The order of the low levels of BeHeH⁵⁺ (isosceles triangle with apex angle 90°, R = 0.6 bohr)

Two electrons move in the continuum around fixed nuclei: He and H are each a distance R from Be, at an angle of 90°, where R = 0.6. In atomic units Ĥ = h₁ + h₂ + 1/r₁₂, with h = −∇²/2 − 2/r_He − 4/r_Be − 1/r_H. Energies omit the nuclear repulsion, 4/0.6 + 8/0.6 + 2/0.8485 ≈ 22.357. The point group is Cs, with He at (0.44, 0, 0), Be at (−0.15, −0.12, 0) and H at (−0.27, 0.47, 0). Levels are numbered 1¹A′, 2¹A′, … in each sector. How much of their order can be proved?

Bounds are rounded outwards (lower ones down, upper ones up). Gaps come from the printed numbers.

The states of h below −1.19 are counted by the eigenvalues above 1 of its Birman–Schwinger kernel. Expanding that in 1950 Sturmians, with a bound on the rest, shows that eigenvalue number 31 is at most 0.925, so there are only 30: 20×a′ + 10×a″. Gaussian orbitals |i⟩ approximate those, and 4×a″ + 8×a′ more allow for correlation. Bounds on their residuals prove h ≥ Σ eᵢ|i⟩⟨i| − 1.19(1 − P), where P projects on all 42. These are the main ones used below, with their radius about the centre of charge, their mean inverse distance from each kind of centre (which shows where they sit) and their e:

orbital | √⟨r²⟩ | ⟨1/r_He⟩ | ⟨1/r_Be⟩ | ⟨1/r_H⟩ | e
1a′ | 0.432 | 1.88 | 3.98 | 1.69 | −13.133
2a′ | 0.764 | 2.43 | 1.75 | 1.18 | −6.642
3a′ | 0.883 | 1.20 | 1.48 | 1.92 | −5.643
1a″ | 0.952 | 1.19 | 1.36 | 1.12 | −5.072
4a′ | 1.3 | 0.91 | 1.27 | 0.89 | −4.392
5a′ | 1.7 | 0.91 | 0.81 | 0.79 | −2.887

Without repulsion a configuration has its bare energy, the sum of its e. A state with an electron outside P is only known to lie above −13.133 − 1.19 = −14.323, a ceiling on every bound from these orbitals. Bazley's projection restores part of the repulsion: by Cauchy–Schwarz, 1/r₁₂ is at least the operator that is (Q r₁₂ Q)⁻¹ on a set Q of configurations and 0 elsewhere, so that replacement lowers every level. Here Q holds all 1764 products, and the true Ĥ in the same space gives upper bounds (18 s). Each gap is relative to the level's distance below the one-electron ion at −13.129.

level | leading configuration (uncertified) | its bare energy | lower | upper | gap
1¹A′ | (1a′)² 98% | −13.133 − 13.133 = −26.266 | −24.021 | −23.851 | 1.6%
1³A′ | 1a′ 2a′ 99% | −13.133 − 6.642 = −19.775 | −18.538 | −18.509 | 0.54%
2¹A′ | 1a′ 2a′ 97% | −13.133 − 6.642 = −19.775 | −18.167 | −18.058 | 2.2%
2³A′ | 1a′ 3a′ 99% | −13.133 − 5.643 = −18.776 | −17.615 | −17.593 | 0.49%
3¹A′ | 1a′ 3a′ 97% | −13.133 − 5.643 = −18.776 | −17.398 | −17.327 | 1.7%
1³A″ | 1a′ 1a″ 98% | −13.133 − 5.072 = −18.205 | −17.088 | −17.068 | 0.51%
1¹A″ | 1a′ 1a″ 96% | −13.133 − 5.072 = −18.205 | −16.929 | −16.879 | 1.3%
3³A′ | 1a′ 4a′ 98% | −13.133 − 4.392 = −17.525 | −16.607 | −16.588 | 0.55%
4¹A′ | 1a′ 4a′ 95% | −13.133 − 4.392 = −17.525 | −16.476 | −16.418 | 1.8%
4³A′ | 1a′ 5a′ 75% | −13.133 − 2.887 = −16.020 | −15.348 | −15.324 | 1.1%
5¹A′ | 1a′ 5a′ 90% | −13.133 − 2.887 = −16.020 | −15.302 | −15.259 | 2.0%

The same calculation puts every other level at −15.241 or above, so exactly 6·1 + 5·3 = 21 states lie lower, counting each level's spin and spatial degeneracy. The proved order is 1¹A′ < 1³A′ < 2¹A′ < 2³A′ < 3¹A′ < 1³A″ < 1¹A″ < 3³A′ < 4¹A′ < 4³A′ < 5¹A′.

Separate Temple–Lehmann bounds with correlated Gaussians narrow 1¹A′ to [−23.8608554, −23.8608129], 1³A′ to [−18.51417, −18.51290] and 1³A″ to [−17.071133, −17.070499].

Where one configuration makes up at least half of both a triplet and a singlet of the same symmetry, the best of these enclosures test Hund's rule. The means are those of the pure configuration in each spin:

configuration | levels | ⟨r₁₂⟩ | ⟨1/r₁₂⟩ | singlet − triplet | lower level
1a′ 2a′ | 1³A′, 2¹A′ | 0.905, 0.755 | 1.29, 1.81 | [0.34590, 0.45617] | triplet
1a′ 3a′ | 2³A′, 3¹A′ | 0.967, 0.858 | 1.22, 1.55 | [0.195, 0.288] | triplet
1a′ 1a″ | 1³A″, 1¹A″ | 1.01, 0.913 | 1.18, 1.43 | [0.141499, 0.192133] | triplet
1a′ 4a′ | 3³A′, 4¹A′ | 1.22, 1.19 | 0.965, 1.19 | [0.112, 0.189] | triplet
1a′ 5a′ | 4³A′, 5¹A′ | 1.61, 1.60 | 0.754, 0.804 | [0.022, 0.089] | triplet